Sturmian bounds for HeH₇⁸⁺ as a piece of the square lattice

Nuclei 1–8, of charges 1, 1, 1, 1, 2, 1, 1, 1, are fixed in the xy plane at (0,0), (0,1), (0,2), (0,3), (1,2), (1,3), (2,3) and (3,3), in units of 0.8. An electron in ℝ³, at distances r₁, …, r₈ from them, has H = −½Δ − 1/r₁ − 1/r₂ − 1/r₃ − 1/r₄ − 2/r₅ − 1/r₆ − 1/r₇ − 1/r₈ in atomic units. We enclose its ground energy E.

Bounds are rounded outwards (lower ones down, upper ones up), and the ratios Mv/v up for E's lower bound and down for its upper one. Gaps and percentages of −E come from the printed bounds.

The point group C₂v makes the sites within {1,8}, {2,7} and {3,6} equivalent. The table gives the distances Rᵢⱼ, the potential of the other charges Zⱼ, and ⟨H⟩ (rounded up) in each nucleus's own 1s orbital. Distances, overlaps and matrices are shown rounded, but used unrounded.
site | to 1 | to 2 | to 3 | to 4 | to 5 | to 6 | to 7 | to 8 | Σ Zⱼ/Rᵢⱼ | 1s energy
1 | 0 | 0.8 | 1.6 | 2.4 | 1.79 | 2.53 | 2.88 | 3.39 | 4.45 | −4.31
2 | 0.8 | 0 | 0.8 | 1.6 | 1.13 | 1.79 | 2.26 | 2.88 | 6.24 | −5.31
3 | 1.6 | 0.8 | 0 | 0.8 | 0.8 | 1.13 | 1.79 | 2.53 | 7.46 | −5.83
4 | 2.4 | 1.6 | 0.8 | 0 | 1.13 | 0.8 | 1.6 | 2.4 | 6.35 | −5.39
5 | 1.79 | 1.13 | 0.8 | 1.13 | 0 | 0.8 | 1.13 | 1.79 | 6.27 | −7.90
Site 5 gives E ≤ −7.90, and merging all 9 units of charge gives E ≥ −40.5.

In the inner product of −½Δ + k²/2, k/rᵢ = Σₙ Pᵢₙ/n, where Pᵢₙ projects on the n² Sturmians of shell n about site i (hydrogen orbitals, all with exponent k). So H ≥ −k²/2 exactly when K = Σ ZᵢPᵢₙ/n is at most k (Birman–Schwinger). Past shell N, replacing 1/n by 1/(N+1) raises K and gives a lower bound on E, while replacing it by 0 gives an upper bound. As Σₙ Pᵢₙ = 1, either leaves a finite matrix.

For N = 1, K ≤ 4.5 + ½Σ ZᵢPᵢ₁, and that sum's nonzero eigenvalues are those of Mᵢⱼ = S(Rᵢⱼ)Zⱼ, with the overlap S(R) = (1+kR)e^(−kR). For a positive v, the top one lies between the least and greatest (Mv)ᵢ/vᵢ (Collatz–Wielandt). At k = 5.6, S(0.8) = 0.062, S(1.13) = 0.013, S(1.6) = 0.0013 and the rest are under 0.0005. Here are M, with its columns summed over equivalent sites, and a v:
M | 1,8 | 2,7 | 3,6 | 4 | 5 | v | Mv/v
1 | 1.000 | 0.062 | 0.001 | <0.001 | 0.001 | 1 | 1.065
2 | 0.062 | 1.000 | 0.063 | 0.001 | 0.026 | 1 | 1.153
3 | 0.001 | 0.063 | 1.013 | 0.062 | 0.124 | 1 | 1.264
4 | <0.001 | 0.003 | 0.124 | 1 | 0.026 | 1 | 1.153
5 | 0.001 | 0.026 | 0.124 | 0.013 | 2 | 1 | 2.165
So K ≤ 4.5 + 2.165/2 ≤ 5.6, and E ≥ −15.68.
For the upper bound, K ≥ Σ ZᵢPᵢ₁. At k = 2.7, S(0.8) = 0.364, S(1.13) = 0.191, S(1.6) = 0.071, S(1.79) = 0.047, S(2.26) = 0.016, S(2.4) = 0.011, S(2.53) = 0.0085, S(2.88) = 0.0036 and S(3.39) = 0.0011. Here are M, with its columns summed over equivalent sites, and a v:
M | 1,8 | 2,7 | 3,6 | 4 | 5 | v | Mv/v
1 | 1.001 | 0.368 | 0.079 | 0.011 | 0.093 | 1 | 3.292
2 | 0.368 | 1.016 | 0.411 | 0.071 | 0.382 | 3 | 2.937
3 | 0.079 | 0.411 | 1.191 | 0.364 | 0.729 | 5 | 2.911
4 | 0.023 | 0.142 | 0.729 | 1 | 0.382 | 4 | 2.787
5 | 0.093 | 0.382 | 0.729 | 0.191 | 2 | 8 | 2.706
So K reaches 2.706 ≥ 2.7, and E ≤ −3.645.

More shells, with k tuned, give these bounds in interval arithmetic. Only functions invariant under C₂v are needed, as the ground state is positive.
N | functions | tail 9/(N+1) | lower | upper | gap/(−E) | time
1 | 5 | 9/2 | −15.2 | −3.7 | 138% | 30 ms
2 | 18 | 3 | −10.2 | −5.6 | 55% | 30 ms
3 | 44 | 9/4 | −8.91 | −6.93 | 24% | 40 ms
4 | 86 | 9/5 | −8.56 | −7.62 | 11% | 40 ms
6 | 236 | 9/7 | −8.41 | −8.21 | 2.4% | 0.1 s
8 | 500 | 1 | −8.374 | −8.315 | 0.71% | 0.2 s
12 | 1498 | 9/13 | −8.361 | −8.343 | 0.22% | 2.4 s
13 | 1869 | 9/14 | −8.360 | −8.345 | 0.18% | 3.8 s
From N = 8 to 13 the gap falls like N^−2.8. The upper bound passes site 5's −7.90 by N = 6. An uncertified Ritz calculation in 389 Gaussians gives −8.354.

A cut only misprices the weight beyond it. Here, uncertified, are the N = 13 trial state's weights ⟨Pᵢₙ⟩ in percent, the Gaussians' ⟨1/rᵢ⟩ = −∂E/∂Zᵢ, and the same derivative of the N = 2 lower bound.
site | n=1 | 2 | 3 | 4 | 5 | 6 | 7 | n>7 | ⟨1/rᵢ⟩ | at N=2
1 | 0.2 | 1.4 | 7.3 | 20.6 | 30.5 | 22.0 | 8.5 | 9.5 | 0.543 | 1.26
2 | 3.9 | 16.3 | 33.8 | 29.3 | 10.3 | 2.9 | 1.1 | 2.4 | 0.895 | 1.34
3 | 20.1 | 39.8 | 29.4 | 7.0 | 1.6 | 0.6 | 0.4 | 1.1 | 1.39 | 1.67
4 | 8.1 | 27.7 | 38.6 | 18.2 | 3.1 | 1.4 | 0.7 | 2.2 | 1.08 | 1.42
5 | 59.4 | 31.7 | 7.7 | 0.6 | 0.3 | 0.1 | 0.1 | 0.1 | 2.09 | 3.51
So ⟨−½Δ⟩ ≈ −8.354 + 2×0.543 + 2×0.895 + 2×1.39 + 1.08 + 2×2.09 ≈ 2.6. Cutting only some sites from 8 shells to 2 drops the lower bound from −8.374 to −9.167 for {1,8} (9.5% of −E), −8.684 for {2,7} (3.7%), −8.463 for {4} (1.1%), −8.460 for {3,6} (1.0%) and −8.384 for {5} (0.12%).

Changing the charge of {4}, at N = 8:
charge | E
0.25 | [−7.606, −7.546]
0.5 | [−7.854, −7.794]
0.75 | [−8.109, −8.050]
1 | [−8.374, −8.315]
1.25 | [−8.650, −8.590]
1.5 | [−8.941, −8.879]
E is concave in it, with slope −⟨1/r₄⟩. So the chords from 1 to 0.25 and 1.5 prove 0.94 ≤ ⟨1/r₄⟩ ≤ 1.26.